Freezing one spin at a time: a lower bound for a 12-site piece of the triangular lattice in the Hubbard model

The sites, with one orbital each, lie on a triangular grid:

               1
 2   3   4   5   6   7   8
   9          10  11  12

The 18 nearest-neighbour bonds are 2–3–…–8, 10–11–12, 1–5, 1–6, 2–9, 3–9, 5–10, 6–10, 6–11, 7–11, 7–12 and 8–12. The Hamiltonian is H = −t Σ hᵢⱼ + U Σ nᵢ↑nᵢ↓, where hᵢⱼ = Σσ (c†ᵢσ cⱼσ + h.c.) hops along a bond. Here t = −1 and U = 2, so energies are in units of |t|.

We bound E₀, the lowest energy of this finite lattice model with 10 electrons, from below using only 12×12 matrices.

Bounds are rounded outwards (lower ones down, upper ones up), unless marked “about”. Gaps and percentages come from the printed numbers.

The one-electron levels are −2.072, −1.884, −1.655, −1.168, −1, −0.691, −0.379, 0.315, 0.689, 2.015, 2.282 and 3.548, so 10 free electrons close a shell below a gap of 0.309. Minimizing the one-body part and the interaction separately gives about −15.56. From above, the best determinant found, which breaks spin symmetry with |n↑ − n↓| up to 0.61, gives −11.405 and a Lanczos vector of spin 0 over 627,264 determinants gives E₀ ≤ −11.950, a correlation energy of 0.545.

Every multiplet has a state with five electrons of each spin. Write H = H↑ + H↓, where H↑ has the up spins' one-body terms and half of the interaction. The down electrons don't move in H↑ (a Falicov–Kimball model), so its minimum is found by freezing them on five sites, raising those by 1, and filling the lowest five levels. H↓ has the same minimum. There are 792 patterns, in 582 symmetry classes, and all were bounded in interval arithmetic in 0.02 s. These are the lowest eight and the highest two. A bond is cut if just one of its ends holds a frozen electron.

frozen on | equivalent patterns | bonds cut | moving electrons there | energy ≥
{1, 4, 8, 10, 12} | 1 | 10 | 0.82 | −6.6785
{1, 4, 7, 8, 12} | 1 | 7 | 0.82 | −6.6326
{4, 7, 8, 10, 12} | 1 | 8 | 0.87 | −6.6102
{2, 4, 8, 9, 10} | 1 | 9 | 0.68 | −6.5755
{1, 7, 8, 10, 12} | 1 | 8 | 0.94 | −6.5662
{1, 4, 7, 8, 10} | 1 | 11 | 0.97 | −6.5389
{1, 2, 4, 8, 9} | 1 | 8 | 0.68 | −6.5368
{1, 4, 6, 8, 10} | 1 | 10 | 0.88 | −6.5292
{2, 3, 6, 7, 11} | 2 | 10 | 1.53 | −5.7691
{2, 3, 5, 6, 7} | 2 | 12 | 1.38 | −5.7498

With {1, 4, 8, 10, 12} frozen, the filled levels are −1.804, −1.622, −1.348, −1 and −0.905, and the next is −0.109. Before rounding, the filled levels add up to the table's first energy, so E₀ ≥ 2×(−6.6785) = −13.3570. That closes 61% of the distance from −15.56 to the upper bound and leaves 258% of the correlation energy.

Nothing yet makes the frozen and the moving electrons share one density, as the two spins do at Sᶻ = 0 in any multiplet. Adding Σ wᵢ(nᵢ↑ − nᵢ↓) to H↑ and subtracting it from H↓ leaves H unchanged, and keeps the halves mirror images. A moving electron now pays wᵢ and a frozen one −wᵢ. The table gives mean densities per spin and site for the pattern above, each rounded on its own, and tuned values of w, with w₁ = 0.

equivalent sites | frozen | moving | trial state | w
1 | 1 | 0.21 | 0.39 | 0
2, 9 | 0 | 0.63 | 0.36 | 0.09
3 | 0 | 0.64 | 0.47 | 0.15
4 | 1 | 0.19 | 0.36 | −0.04
5 | 0 | 0.64 | 0.45 | 0.11
6 | 0 | 0.56 | 0.50 | 0.18
7 | 0 | 0.49 | 0.46 | 0.14
8 | 1 | 0.11 | 0.39 | 0.03
10 | 1 | 0.20 | 0.37 | 0.02
11 | 0 | 0.59 | 0.45 | 0.15
12 | 1 | 0.11 | 0.44 | 0.06

lowest patterns now | bonds cut | filled levels' sum ≥ | Σw over the pattern | energy ≥
{2, 3, 5, 6, 9} | 8 | −5.6901 | 0.62 | −6.3101
{2, 8, 9, 10, 11} | 9 | −5.9269 | 0.38 | −6.3069
{1, 7, 8, 10, 12} | 8 | −6.0533 | 0.25 | −6.3033
{4, 7, 8, 10, 12} | 8 | −6.0930 | 0.21 | −6.3030
{1, 4, 7, 8, 12} | 7 | −6.1107 | 0.19 | −6.3007
{1, 7, 10, 11, 12} | 8 | −5.9304 | 0.37 | −6.3004

So E₀ ≥ 2×(−6.3101) = −12.6202, and the gap shrinks by 52%, to 123% of the correlation energy. For other U and electron numbers N the same steps give:

U | N | a lowest pattern at w = 0 | bonds cut | E₀ ≥ | with tuned w | E₀ ≤ (determinant)
−4 | 10 | {3, 5, 6, 7, 12} | 13 | −29.026 | −28.338 | −26.618
0.5 | 10 | {1, 4, 8, 10, 12} | 10 | −14.886 | −14.514 | −14.435
4 | 10 | {2, 4, 8, 9, 10} | 9 | −12.074 | −11.202 | −8.685
8 | 10 | {1, 2, 3, 4, 9} | 3 | −10.934 | −10.080 | −6.675
16 | 10 | {1, 2, 3, 4, 9} | 3 | −10.573 | −9.465 | −6.047
2 | 4 | {2, 9} | 2 | −7.889 | −7.512 | −7.139
2 | 6 | {2, 3, 9} | 1 | −10.941 | −10.039 | −9.402
2 | 8 | {2, 8, 9, 12} | 5 | −12.597 | −11.834 | −11.084
2 | 12 | {1, 2, 4, 8, 10, 11} | 13 | −12.845 | −11.983 | −10.841
2 | 14 | {1, 2, 3, 4, 5, 8, 11} | 11 | −10.727 | −10.283 | −9.395
2 | 16 | {2, 3, 4, 5, 6, 7, 9, 12} | 9 | −7.407 | −7.079 | −6.422